The Jordan–Wigner solution of the XY model in a field on an open chain of six sites

Each site has a spin ½ with Pauli matrices X, Y, Z, and a string is a product of these. Enclose the lowest eigenvalue E₀ of
  (a) H = −X₁X₂ − X₂X₃ + X₃X₄ − X₄X₅ − X₅X₆ − Y₁Y₂ − Y₂Y₃ + Y₃Y₄ − Y₄Y₅ − Y₅Y₆ − Z₁ − 2Z₂ − Z₃ − Z₄ − 2Z₅ − Z₆
  (b) H = −2X₁X₂ + 2X₂X₃ − X₃X₄ + 2X₄X₅ − 2X₅X₆ + 2Y₁Y₂ − 2Y₂Y₃ − Y₃Y₄ − 2Y₄Y₅ + 2Y₅Y₆ − Z₁ − 2Z₂ − Z₃ − Z₄ − 2Z₅ − Z₆

Bounds, including intermediate ones, are rounded outwards (lower ones down, upper ones up). Percentages come from the rounded numbers as printed.

(a) Let aⱼ = Z₁⋯Zⱼ₋₁Xⱼ and bⱼ = Z₁⋯Zⱼ₋₁Yⱼ, which all anticommute and square to 1. Then X₁X₂ = ia₂b₁, X₂X₃ = ia₃b₂, X₃X₄ = ia₄b₃, X₄X₅ = ia₅b₄, X₅X₆ = ia₆b₅, Y₁Y₂ = ia₁b₂, Y₂Y₃ = ia₂b₃, Y₃Y₄ = ia₃b₄, Y₄Y₅ = ia₄b₅, Y₅Y₆ = ia₅b₆, Z₁ = −ia₁b₁, Z₂ = −ia₂b₂, Z₃ = −ia₃b₃, Z₄ = −ia₄b₄, Z₅ = −ia₅b₅, Z₆ = −ia₆b₆. So H = Σ Mⱼₖ iaⱼbₖ. Rotating the a's and the b's separately makes M diagonal, so the levels are Σ ±ε over its singular values ε.

Here M = [[1, −1, 0, 0, 0, 0], [−1, 2, −1, 0, 0, 0], [0, −1, 1, 1, 0, 0], [0, 0, 1, 1, −1, 0], [0, 0, 0, −1, 2, −1], [0, 0, 0, 0, −1, 1]] and MMᵀ = [[2, −3, 1, 0, 0, 0], [−3, 6, −3, −1, 0, 0], [1, −3, 3, 2, −1, 0], [0, −1, 2, 3, −3, 1], [0, 0, −1, −3, 6, −3], [0, 0, 0, 1, −3, 2]], with characteristic polynomial x⁶ − 22x⁵ + 149x⁴ − 314x³ + 178x² − 32x + 1 = (x³ − 9x² + 6x − 1)(x³ − 13x² + 26x − 1). Its roots x = ε² give
  0.53 < ε < 0.54, where x³ − 9x² + 6x − 1 goes from about −0.0026 to 0.0091
  0.65 < ε < 0.66, where it goes from about 0.0039 to −0.011
  2.87 < ε < 2.88, where it goes from about −3.4 to 0.22
  0.19 < ε < 0.2, where x³ − 13x² + 26x − 1 goes from about −0.078 to 0.019
  1.55 < ε < 1.56, where it goes from about 0.30 to −0.30
  3.24 < ε < 3.25, where it goes from about −3.8 to 1.7
The lowest level is at least −0.2 − 0.54 − 0.66 − 1.56 − 2.88 − 3.25 = −9.09 and at most −9.030.

So −9.090 ≤ E₀ ≤ −9.030, and the gap 2ε to the next level is at least 0.38. The term-by-term bound, −18, is 98% deeper than this lower bound.

(b) Here M = [[1, 2, 0, 0, 0, 0], [−2, 2, −2, 0, 0, 0], [0, 2, 1, −1, 0, 0], [0, 0, −1, 1, −2, 0], [0, 0, 0, 2, 2, 2], [0, 0, 0, 0, −2, 1]] and MMᵀ = [[5, 2, 4, 0, 0, 0], [2, 12, 2, 2, 0, 0], [4, 2, 6, −2, −2, 0], [0, 2, −2, 6, −2, 4], [0, 0, −2, −2, 12, −2], [0, 0, 0, 4, −2, 5]], with characteristic polynomial x⁶ − 46x⁵ + 793x⁴ − 6268x³ + 21968x² − 26368x + 4096 = (x³ − 25x² + 176x − 256)(x³ − 21x² + 92x − 16). Its roots x = ε² give
  1.39 < ε < 1.4, where x³ − 25x² + 176x − 256 goes from about −2.1 to 0.45
  3.18 < ε < 3.19, where it goes from about 1.4 to −0.066
  3.58 < ε < 3.59, where it goes from about −1.6 to 0.48
  0.42 < ε < 0.43, where x³ − 21x² + 92x − 16 goes from about −0.42 to 0.30
  2.43 < ε < 2.44, where it goes from about 0.92 to −1.6
  3.85 < ε < 3.86, where it goes from about −9.6 to 0.49
The lowest level is at least −0.43 − 1.4 − 2.44 − 3.19 − 3.59 − 3.86 = −14.91 and at most −14.850.

So −14.910 ≤ E₀ ≤ −14.850, and the gap 2ε to the next level is at least 0.84. The term-by-term bound, −26, is 74% deeper than this lower bound.